Temple and Schur bounds for Mn₅ as a 5-site fragment of the square lattice

Sites 1, 2, 5 are Mn³⁺ (s = 2); sites 3, 4 are Mn⁴⁺ (s = 3/2). H = Σ J Sᵢ·Sⱼ over 5 bonds (model values, cm⁻¹):
J = 60 on 1–4, 2–3, 4–5
J = 10 on 1–2, 2–5
Bound E(S), the lowest energy of total spin S, and find the ground state's spin.

Bounds are rounded outwards (lower ones down, upper ones up), and the squared elements w and the terms of Schur's sum are rounded up. Errors and differences come from the printed numbers.

With S(…) summing spins, H is H₀ = 60 S(1,5)·S₄ + 60 S₂·S₃ plus V = 10 S₁·S₂ + 10 S₂·S₅. If S(1,5), S(1,4,5) and S(2,3) have spins a, b and c, H₀ has Kambe's levels ε = −30 a(a+1) + 30 b(b+1) + 30 c(c+1) − 405. Piece by piece,
  10 S₂·S(1,5) ≥ −10×2×(4 + 1) = −100
So V ≥ −100.

By Weyl, a sector's nth level is at least its nth ε − 100; ρ is this bound for n = 2. Its first Kambe state has ⟨H⟩ = η ≥ E, where each bond of V adds J × projection factors × the dot product of the groups it joins. V's squared elements w to other states follow from 6j symbols, and only nonzero ones are listed. Temple gives E ≥ η − Σw/(ρ − η) if η < ρ. The Schur complement gives E ≥ L if L < ρ and Σ w/(ε − 100 − L) ≤ η − L.

S = 2, 50 multiplets: (a, b, c) = (4, 5/2, 1/2) at ε = −720, (3, 3/2, 1/2) at −630, (4, 5/2, 3/2) at −630, (3, 3/2, 3/2) at −540, …
  η = −720 + 10×(5/7)×2×(−7/4) + 10×2×(5/7)×(−7/4) = −770, and ρ = −730.
  To (4, 5/2, 3/2) at −630: w = (10 + 10)²×25/7 < 1429
  To (4, 7/2, 3/2) at −420: w = (10 + 10)²×45/56 < 321.5
  Temple: E ≥ −770 − 1750.5/40 ≥ −813.8.
  Schur: L = −793.7 works, as 1429/63.7 + 321.5/273.7 ≤ 22.44 + 1.18 = 23.62 ≤ 23.7.

S = 3, 52 multiplets: (a, b, c) = (4, 5/2, 1/2) at ε = −720, (4, 5/2, 3/2) at −630, (3, 3/2, 3/2) at −540, (4, 7/2, 1/2) at −510, …
  η = −720 + 10×(5/7)×2×(5/4) + 10×2×(5/7)×(5/4) = −4790/7, between −684.29 and −684.28, and ρ = −730.
  To (4, 5/2, 3/2) at −630: w = (10 + 10)²×250/49 < 2041
  To (4, 7/2, 1/2) at −510: w = (10 + 10)²×45/49 < 367.4
  To (4, 7/2, 3/2) at −420: w = (10 + 10)²×135/392 < 137.8
  Temple fails, as η ≥ ρ.
  Schur: L = −758.7 works, as 2041/28.7 + 367.4/148.7 + 137.8/238.7 ≤ 71.12 + 2.48 + 0.58 = 74.18 ≤ 74.41.

S = 1, 36 multiplets: (a, b, c) = (3, 3/2, 1/2) at ε = −630, (4, 5/2, 3/2) at −630, (2, 1/2, 1/2) at −540, (3, 3/2, 3/2) at −540, …
  η = −630 + 10×(4/5)×2×(−5/4) + 10×2×(4/5)×(−5/4) = −670. The lowest ε is degenerate, so Weyl's E ≥ −730 stands.

S = 4, 45 multiplets: (a, b, c) = (4, 5/2, 3/2) at ε = −630, (4, 7/2, 1/2) at −510, (4, 5/2, 5/2) at −480, (4, 7/2, 3/2) at −420, …
  η = −630 + 10×(5/7)×(4/5)×(15/4) + 10×(4/5)×(5/7)×(15/4) = −4110/7, between −587.143 and −587.142, and ρ = −610.
  To (4, 7/2, 1/2) at −510: w = (10 + 10)²×135/224 < 241.08
  To (4, 5/2, 5/2) at −480: w = (10 + 10)²×25/7 < 1428.6
  To (4, 7/2, 3/2) at −420: w = (10 + 10)²×27/49 < 220.41
  To (4, 7/2, 5/2) at −270: w = (10 + 10)²×33/224 < 58.929
  Temple fails, as η ≥ ρ.
  Schur: L = −630 works, as 241.08/20 + 1428.6/50 + 220.41/110 + 58.929/260 ≤ 12.054 + 28.572 + 2.004 + 0.227 = 42.857 ≤ 42.857.

Diagonalization certifies −783.4542 ≤ E(2) ≤ −783.4541. Errors from that upper end, relative to η − E ≈ −770 + 783.4541 = 13.4541, with Schur and Ritz keeping the lowest Kambe states exactly:
  Weyl: ≥ −820 (272%)
  Temple: ≥ −813.8 (226%)
  1 state: ≥ −793.7 (76%), ≤ −770 (100%)
  3 states: ≥ −783.66 (1.5%), ≤ −782.3 (8.6%)
  6 states: ≥ −783.537 (0.62%), ≤ −782.80 (4.9%)
  9 to 16 states: ≥ −783.4605 (0.048%), ≤ −783.389 (0.48%)
Second-order perturbation theory, −770 − 1429/90 − 321.5/300 ≈ −786.9, is too low by 26% of η − E.

For other spins Weyl gives E(0) ≥ −640 from (2, 1/2, 1/2), E(5) ≥ −580 from (4, 5/2, 5/2), E(6) ≥ −370 from (4, 5/2, 7/2), and no less for the rest. So S = 2 is lowest, by between −758.7 + 783.4541 = 24.7541 and −684.28 + 783.4542 = 99.1742 cm⁻¹.